A trapped particle with a non-parabolic dispersion

(a) A particle in three dimensions has the energy K + r², with ħ = 1 and K = p⁶/2 − p²/2, where p is the size of its momentum. Enclose its lowest level with angular momentum ℓ = 1, written E₀.
(b) As in (a), with K = p⁶/2 − 2p².

Bounds are rounded outwards (lower ones down, upper ones up). Gaps and percentages come from the rounded numbers as printed.

(a) In momentum space the trap acts as the kinetic energy and K as the potential. Renaming p as r gives H = −∇² + V. Here V = r⁶/2 − r²/2. Writing ψ = rYf(r), with Y a spherical harmonic, makes f a radial function in 5 dimensions, with ∇²f = f″ + 4f′/r and weight r⁴.

For real W(r), integrating ‖f′ + Wf‖² by parts gives H = A†A + U, with A = d/dr + W and U = V + div W − W², where div W = W′ + 4W/r (it is enough to treat f that vanish near r = 0). As A†A ≥ 0, E₀ ≥ inf U, and a number lies under U if the difference can be written with no negative term.

With W = ar, U = r⁶/2 − (a² + 1/2)r² + 5a, and inf U is largest near a = 1.68. For W = 3r/2,
  div W = 15/2 and W² = 9r²/4
  U = r⁶/2 − 11r²/4 + 15/2
  U − 5 = r⁶/2 − 11r²/4 + 5/2 = (r² − 4/3)²(r²/2 + 119/96) + (3/32)(r² − 16/9)² ≥ 0
so E₀ ≥ 5.

With W = br³ + ar, U = (1/2 − b²)r⁶ − 2abr⁴ + (−a² + 7b − 1/2)r² + 5a, and inf U is largest near a = 1.26 and b = 0.433. For W = 13r³/30 + 19r/15,
  div W = 91r²/30 + 19/3 and W² = 169r⁶/900 + 247r⁴/225 + 361r²/225
  U = 281r⁶/900 − 247r⁴/225 + 209r²/225 + 19/3
  U − 313/50 = (281/900)r²(r² − 9/5)² + (59/2250)(r² − 5/3)² + 317r²/67500 + 1/2025 ≥ 0
so E₀ ≥ 313/50 = 6.26.

Upper bound. The mean energy of any trial state is at least E₀. The state f = e^(−ar²/2) has ⟨rⁿ⁺²⟩/⟨rⁿ⟩ = (n + 5)/(2a), and kinetic energy 5a/2. So ⟨H⟩ = 5a/2 + 315/(16a³) − 5/(4a), which has a minimum near a = 2.15, and a = 2 gives E₀ ≤ 5 + 315/128 − 5/8 = 875/128 < 6.84.

A more flexible state does better. Take f = (1 + 2r²)φ with φ = e^(−3r²/2), so that f′/φ = r − 6r³. Averaging over the normalized φ², ⟨rⁿ⁺²⟩/⟨rⁿ⟩ = (n + 5)/6, so ⟨r²⟩ = 5/6, ⟨r⁴⟩ = 35/36, ⟨r⁶⟩ = 35/24, ⟨r⁸⟩ = 385/144 and ⟨r¹⁰⟩ = 5005/864. Then
  norm = ⟨4r⁴ + 4r² + 1⟩ = 35/9 + 10/3 + 1 = 74/9
  kinetic = ⟨36r⁶ − 12r⁴ + r²⟩ = 105/2 − 35/3 + 5/6 = 125/3
  potential = ⟨2r¹⁰ + 2r⁸ − 3r⁶/2 − 2r⁴ − r²/2⟩ = 5005/432 + 385/72 − 35/16 − 35/18 − 5/12 = 2675/216
and E₀ ≤ (125/3 + 2675/216)/(74/9) = 11675/1776 < 6.58.

So 6.26 ≤ E₀ ≤ 6.58, a gap of 4.8% of the height above the bottom of the well (6.70). Numerically (uncertified) E₀ ≈ 6.506. On the same scale the lower bounds 5.00 and 6.26 miss it by 22% and 3.7%, and the upper bounds 6.84 and 6.58 by 5.0% and 1.1%.

(b) Here V = r⁶/2 − 2r².

With W = ar, U = r⁶/2 − (a² + 2)r² + 5a, and inf U is largest near a = 1.49. For W = 3r/2,
  div W = 15/2 and W² = 9r²/4
  U = r⁶/2 − 17r²/4 + 15/2
  U − 8/3 = r⁶/2 − 17r²/4 + 29/6 = (r² − 3/2)²(r²/2 + 3/16) + (21/16)(r² − 11/6)² ≥ 0
so E₀ ≥ 8/3 > 2.66.

With W = br³ + ar, U = (1/2 − b²)r⁶ − 2abr⁴ + (−a² + 7b − 2)r² + 5a, and inf U is largest near a = 0.868 and b = 0.514. For W = r³/2 + 7r/8,
  div W = 7r²/2 + 35/8 and W² = r⁶/4 + 7r⁴/8 + 49r²/64
  U = r⁶/4 − 7r⁴/8 + 47r²/64 + 35/8
  U − 43/10 = r⁶/4 − 7r⁴/8 + 47r²/64 + 3/40 = (r² − 9/5)²(r²/4 + 5/216) + r⁴/540 + 37r²/4800 ≥ 0
so E₀ ≥ 43/10 = 4.3.

Upper bound. The state f = e^(−ar²/2) has ⟨rⁿ⁺²⟩/⟨rⁿ⟩ = (n + 5)/(2a), and kinetic energy 5a/2. So ⟨H⟩ = 5a/2 + 315/(16a³) − 5/a, which has a minimum near a = 1.99, and a = 2 gives E₀ ≤ 5 + 315/128 − 5/2 = 635/128 < 4.97.

A more flexible state does better. Take f = (1 + 3r²)φ with φ = e^(−3r²/2), so that f′/φ = 3r − 9r³. Averaging over the normalized φ², ⟨rⁿ⁺²⟩/⟨rⁿ⟩ = (n + 5)/6, so ⟨r²⟩ = 5/6, ⟨r⁴⟩ = 35/36, ⟨r⁶⟩ = 35/24, ⟨r⁸⟩ = 385/144 and ⟨r¹⁰⟩ = 5005/864. Then
  norm = ⟨9r⁴ + 6r² + 1⟩ = 35/4 + 5 + 1 = 59/4
  kinetic = ⟨81r⁶ − 54r⁴ + 9r²⟩ = 945/8 − 105/2 + 15/2 = 585/8
  potential = ⟨9r¹⁰/2 + 3r⁸ − 35r⁶/2 − 12r⁴ − 2r²⟩ = 5005/192 + 385/48 − 1225/48 − 35/3 − 5/3 = −305/64
and E₀ ≤ (585/8 − 305/64)/(59/4) = 4375/944 < 4.64.

So 4.30 ≤ E₀ ≤ 4.64, a gap of 5.6% of the height above the bottom of the well (6.08). Numerically (uncertified) E₀ ≈ 4.537. On the same scale the lower bounds 2.66 and 4.30 miss it by 31% and 3.9%, and the upper bounds 4.97 and 4.64 by 7.1% and 1.7%.